The best shape of cluster for the two-orbital Hubbard model on the square lattice with diagonal bonds at n = 2

Spin-½ electrons move on an infinite two-dimensional lattice. Each site i also has a second orbital, labelled i′. The bond vectors, in the lattice basis, are of two types:
  α (sides): (1,0), (0,1), with t = 1, t′ = 0.5
  β (diagonals): (1,1), (1,−1), with t = 0.5, t′ = 0.25
Each site has eight bonds.

  H = Σ_bonds [−t T_ij − t′ T_i′j′] + Σ_sites [U d_i + U₂ d_i′ + U′ n_i n_i′],

with T_ij = Σ_σ (c†_iσ c_jσ + h.c.), n_i = n_i↑ + n_i↓ and d_i = n_i↑ n_i↓. Here U = 4, U₂ = 4 and U′ = 4. There are n = 2 electrons per site, and e is the ground-state energy per site.

Which of these clusters of four sites gives the highest lower bound on e? Sites are named by position, so 10 is the site at (1,0).
  (a) 00 02 11 21
  (b) 01 02 10 11
  (c) 00 01 02 11
  (d) 00 01 10 11

Bounds are rounded outwards (lower ones down, upper ones up), and a tiny safety margin can shift even round values. Gaps come from the printed numbers.

Averaging a ground state over the lattice's symmetries keeps its energy and gives equivalent terms equal means. So if a cluster operator h has the same total coefficient, for each type of term, as one cell of H − μ Σ (n_i + n_i′), then e − 2μ = ⟨h⟩, which is at least the lowest level λ of h over all sectors of particle number and Sᶻ. Each bound has its own best μ, and a cluster's means refer to a mixture of the lowest states of h with the right density. A cell has two α bonds and two β bonds, so with the sites numbered as listed, equal weights are:
cluster | bonds | shape | weight of a bond (α, β) | of a site
(a) | α 34, β 13 23 | star | 2, 1 | 1/4
(b) | α 12 14 34, β 13 24 | two triangles | 2/3, 1 | 1/4
(c) | α 12 23 24, β 14 34 | two triangles | 2/3, 1 | 1/4
(d) | α 12 13 24 34, β 14 23 | complete graph | 1/2, 1 | 1/4

Upper bounds come from trial states. Uncorrelated sites, filled at random so as to minimize just the on-site terms, have energy 4. A Hartree–Fock state in a doubled cell (local spins up to 0.45 per orbital, hardly any net spin) gives e ≤ 2.9702. Separate strips holding 5/8 of the bonds, in matrix-product states of bond dimension 50, give e ≤ 3.1078. A gap is the distance from a lower bound to 2.9702, relative to the energy 4 − 2.9702 = 1.0298 gained over the uncorrelated sites.

Each bound is at its best μ. N lists the particle numbers in one optimal mixture, with uncertified probabilities.
cluster | equal weights | optimized weights | gap | N | seconds
(a) | −1.4648 | −0.9238 | 378% | 6 (0.149), 8 (0.658), 9 (0.084), 10 (0.107), others (0.002) | 21
(b) | 0.7424 | 0.9978 | 192% | 8 | 10
(c) | 0.9077 | 1.1016 | 181% | 8 | 10
(d) | 1.5401 | 1.5401 | 139% | 8 | 4

Cluster (d) is best either way. Here a cluster with more bonds always gives the better optimized bound. Reweighting helps (a) most, by 0.5410.

The weights of (a), at μ = 6, round to
  h = −2 T_34 − T_3′4′ − (T_13 + T_23)/2 − 0.5(T_1′3′ + T_2′3′)/2 + 2.67 d_3 + 1.33 d_4 + 2.67 d_3′ + 1.33 d_4′ + 2.63 n_3 n_3′ + 1.37 n_4 n_4′ − 3.97 n_3 − 2.03 n_4 − 3.97 n_3′ − 2.03 n_4′.
With 0, 1, 2, … electrons the lowest levels are about 0.00, −5.29, −9.39, −11.57, −12.908, −12.920, −12.924, −12.924, −12.924, −12.924, −12.924, −12.920, −12.907, −11.57, −9.38, −5.29, 0.00. The proved minimum gives e ≥ −12.9238 + 6 × 2 = −0.9238.

The weights of (c), at μ = 6.86, round to
  h = −1.47(T_12 + T_23)/2 − 0.53 T_24 − 0.6(T_1′2′ + T_2′3′)/2 − 0.4 T_2′4′ − (T_14 + T_34)/2 − 0.5(T_1′4′ + T_3′4′)/2 + 0.59(d_1 + d_3)/2 + 2.26 d_2 + 1.15 d_4 + 1.17(d_1′ + d_3′)/2 + 1.78 d_2′ + 1.05 d_4′ + 1.15(n_1 n_1′ + n_3 n_3′)/2 + 1.86 n_2 n_2′ + 0.99 n_4 n_4′ − 1.47(n_1 + n_3)/2 − 3.34 n_2 − 2.05 n_4 − 1.89(n_1′ + n_3′)/2 − 3.1 n_2′ − 1.87 n_4′.
The levels are about 0.00, −3.99, −7.15, −9.24, −10.98, −11.72, −12.24, −12.607, −12.621, −12.53, −12.31, −11.71, −10.94, −9.99, −8.47, −6.56, −3.44. The proved minimum gives e ≥ −12.6214 + 6.86 × 2 = 1.0986. A separate certificate, not shown, has less rounded coefficients, and its own minimum over all particle numbers gives 1.1016.

For (d) the weights, at μ = 7.06, round to
  h = −2(T_12 + T_13 + T_24 + T_34)/4 − (T_1′2′ + T_1′3′ + T_2′4′ + T_3′4′)/4 − (T_14 + T_23)/2 − 0.5(T_1′4′ + T_2′3′)/2 + 4(d_1 + d_2 + d_3 + d_4)/4 + 4(d_1′ + d_2′ + d_3′ + d_4′)/4 + 4(n_1 n_1′ + n_2 n_2′ + n_3 n_3′ + n_4 n_4′)/4 − 7.06(n_1 + n_2 + n_3 + n_4)/4 − 7.06(n_1′ + n_2′ + n_3′ + n_4′)/4.
The levels are about 0.00, −3.27, −6.32, −8.43, −10.33, −11.21, −12.00, −12.49, −12.580, −12.580, −12.44, −11.50, −10.59, −9.45, −7.71, −5.98, −4.24. The proved minimum gives e ≥ −12.5799 + 7.06 × 2 = 1.5401.

The gap 1.4301 of (d) splits among the terms of H by the difference of their uncertified means:
term | coefficient per site | mean in the bound | in the best trial state | part of the gap
T_ij on α bonds | −2 | 0.949 | 0.660 | 0.578
T_i′j′ on α bonds | −1 | 0.319 | 0.436 | −0.117
T_ij on β bonds | −1 | 0.949 | 0.000 | 0.949
T_i′j′ on β bonds | −0.5 | 0.319 | 0.000 | 0.160
d_i | 4 | 0.049 | 0.131 | 0.328
d_i′ | 4 | 0.500 | 0.051 | −1.796
n_i n_i′ | 4 | 0.668 | 1.000 | 1.328

Two shapes can share H, each adding its own λ. Pairing (d) with (c) gains nothing at this precision. No other pair was tried.

Result: 1.5401 ≤ e ≤ 2.9702, a gap of 139%. The lower bound comes from cluster (d), as worked above.

With U, U₂ and U′ set to zero, the optimized bounds become (a) −6.3640, (b) −4.3067, (c) −4.1186 and (d) −3.5001, so the lead is unchanged.